Heat-bath dynamics of proper 5-colourings of a path

Each site of an infinite chain has one of the colours a, b, c, d, e. There may be no pair of equal neighbours. A configuration's weight has a factor 4 for each a. At rate 1 each site is redrawn given all the others. Bound the generator's gap Δ in equilibrium.

All bounds are rounded outwards (lower ones down, upper ones up). The percentage width comes from the printed bounds, as does the percentage after “at least”, which is rounded down.

Minus the generator is H = Σhᵢ, with projectors hᵢ = 1 − (conditional average over site i). In each context, with a dot for that site, the odds of a:b:c:d:e are
0:1:1:1:1 in a·a
0:0:1:1:1 in a·b b·a
0:1:0:1:1 in a·c c·a
0:1:1:0:1 in a·d d·a
0:1:1:1:0 in a·e e·a
4:0:1:1:1 in b·b
4:0:0:1:1 in b·c c·b
4:0:1:0:1 in b·d d·b
4:0:1:1:0 in b·e e·b
4:1:0:1:1 in c·c
4:1:0:0:1 in c·d d·c
4:1:0:1:0 in c·e e·c
4:1:1:0:1 in d·d
4:1:1:0:0 in d·e e·d
4:1:1:1:0 in e·e
The moves connect all fillings of 2 or more sites, so only constants are invariant.

Path coupling gives Δ ≥ κ if a one-site difference between two copies always heals faster, by κ, than it spreads. The same update rule extends to forbidden configurations, so the copies may pass through those. The difference heals at rate 1, and spreads at the total variation by which it shifts a neighbour's law. When the site beyond is a, b, c, d, e, that is:
difference | either side | worst total
a/b | 1/4, 4/7, 2/3, 2/3, 2/3 | 4/3
a/c | 1/4, 2/3, 4/7, 2/3, 2/3 | 4/3
a/d | 1/4, 2/3, 2/3, 4/7, 2/3 | 4/3
a/e | 1/4, 2/3, 2/3, 2/3, 4/7 | 4/3
b/c | 1/3, 1/7, 1/7, 1/6, 1/6 | 2/3
b/d | 1/3, 1/7, 1/6, 1/7, 1/6 | 2/3
b/e | 1/3, 1/7, 1/6, 1/6, 1/7 | 2/3
c/d | 1/3, 1/6, 1/7, 1/7, 1/6 | 2/3
c/e | 1/3, 1/6, 1/7, 1/6, 1/7 | 2/3
d/e | 1/3, 1/6, 1/6, 1/7, 1/7 | 2/3
So κ = 1 − 4/3 = −1/3, which fails.

H² is H plus anticommutators, and only nearby ones can be negative. They obey {hᵢ,hⱼ} ≥ −c(hᵢ + hⱼ), with c the largest canonical correlation below 1 between the two sites, given the rest. The leading cases, one for each nonzero value:
context | joint weights | c²
a··a | [[0,0,0,0,0], [0,0,1,1,1], [0,1,0,1,1], [0,1,1,0,1], [0,1,1,1,0]] | 1/9
a··b | [[0,0,0,0,0], [4,0,1,1,1], [4,0,0,1,1], [4,0,1,0,1], [4,0,1,1,0]] | (126x − 1)(18x − 1)² = 0, x = 1/18
b··b | [[0,0,4,4,4], [0,0,0,0,0], [4,0,0,1,1], [4,0,1,0,1], [4,0,1,1,0]] | (36x − 1)²(9x − 4) = 0, x = 4/9
b··c | [[0,4,0,4,4], [0,0,0,0,0], [4,1,0,1,1], [4,1,0,0,1], [4,1,0,1,0]] | (36x − 1)(15876x² − 6561x + 16) = 0, x = 0.411
So c ≤ 2/3: H² ≥ (1 − 2c)H has coefficient −1/3 and fails.

The transfer matrix on a, b, c, d, e is [[0,1,1,1,1], [4,0,1,1,1], [4,1,0,1,1], [4,1,1,0,1], [4,1,1,1,0]]. From (x + 1)³(x² − 3x − 16) = 0 its top eigenvalue is (3 + √73)/2, with left vector (1, 0.3608, 0.3608, 0.3608, 0.3608) and right (1, 1.443, 1.443, 1.443, 1.443). Unrounded, these give P(a) = 0.324, P(b) = 0.169, P(c) = 0.169, P(d) = 0.169, P(e) = 0.169.

Upper bounds. A test function Σₓe^(ikx)uₓ gives Δ ≤ f/S, its Dirichlet form over its variance, per site. Below, [w] is 1 where the string w occurs and 0 elsewhere. For u = [ab] at k = π, f sums probability × rate × |change|² over one direction of each move that contributes: a(c→b)a 0.03895 × 1/4 × 1; a(c→b)d 0.01405 × 1/3 × 1; a(c→b)e 0.01405 × 1/3 × 1; a(d→b)a 0.03895 × 1/4 × 1; a(d→b)c 0.01405 × 1/3 × 1; a(d→b)e 0.01405 × 1/3 × 1; a(e→b)a 0.03895 × 1/4 × 1; a(e→b)c 0.01405 × 1/3 × 1; a(e→b)d 0.01405 × 1/3 × 1; b(c→a)b 0.005069 × 4/7 × 1; b(d→a)b 0.005069 × 4/7 × 1; b(e→a)b 0.005069 × 4/7 × 1; c(d→a)b 0.005069 × 2/3 × 1; c(e→a)b 0.005069 × 2/3 × 1; d(c→a)b 0.005069 × 2/3 × 1; d(e→a)b 0.005069 × 2/3 × 1; e(c→a)b 0.005069 × 2/3 × 1; e(d→a)b 0.005069 × 2/3 × 1. S is the Fourier sum of the covariances at all distances, and both come from unrounded values. The best few distinct bounds from each length of string, with k the best multiple of π/2 or π/3 for each u:
u | mean | covariance at distance 0, 1, … | k | S | f | Δ ≤
[a] | 0.324 | 0.219, −0.105, 0.0506 | π | 0.624 | 0.116 | 0.186
[b] | 0.169 | 0.140, −0.0285, 0.00696 | π | 0.2188 | 0.1238 | 0.566
[a] − [b] | 0.156 | 0.469, −0.186, 0.0828 | π | 1.155 | 0.2976 | 0.258
[b] − [c] | 0 | 0.338, −0.0585, 0.0101 | π | 0.4793 | 0.3108 | 0.649
[ab] | 0.0811 | 0.0745, −0.00658, 0.00316 | π | 0.0998 | 0.0863 | 0.865
[bc] | 0.0293 | 0.0284, −0.000856, 0.0000221 | π | 0.0299 | 0.0443 | 1.49
Optimizing u on 2, 3, 4 sites (15, 60, 240 parameters, 0.3 s) gives Δ ≤ 0.186, 0.165, 0.165 at k = π.

Lower bounds. Let εₘ be the least nonzero level of m consecutive terms with the worst fixed boundary. Terms more than 1 apart commute, so their products are ≥ 0, and ‖h‖ ≤ 1. Squaring the block and adding its translates, as Knabe did, then gives Δ ≥ (mεₘ − 1)/(m − 1), which no length below makes positive. Gosset and Mozgunov's weights j(m + 1 − j) on the terms give (25/21)(ε₄ − 1/5) at m = 4. A semidefinite program also finds a γ for which H² − γH splits into positive m-term pieces and positive distant products, so Δ ≥ γ.
m | largest matrix | εₘ ≥ | that boundary | Gosset–Mozgunov | unknowns in the program | γ | seconds
2 | 13 | 1/3 | b…b | none | 90 | fails (≈ −0.33) | 0.08
3 | 52 | 0.2775 | b…c | none | 1890 | 0.106 | 3
4 | 205 | 0.2435 | b…b | 0.0517 | – | not run | 0.6

So 0.106 ≤ Δ ≤ 0.165, a width of 36% of the upper bound. The level ε₄ exceeds Δ by at least 47%.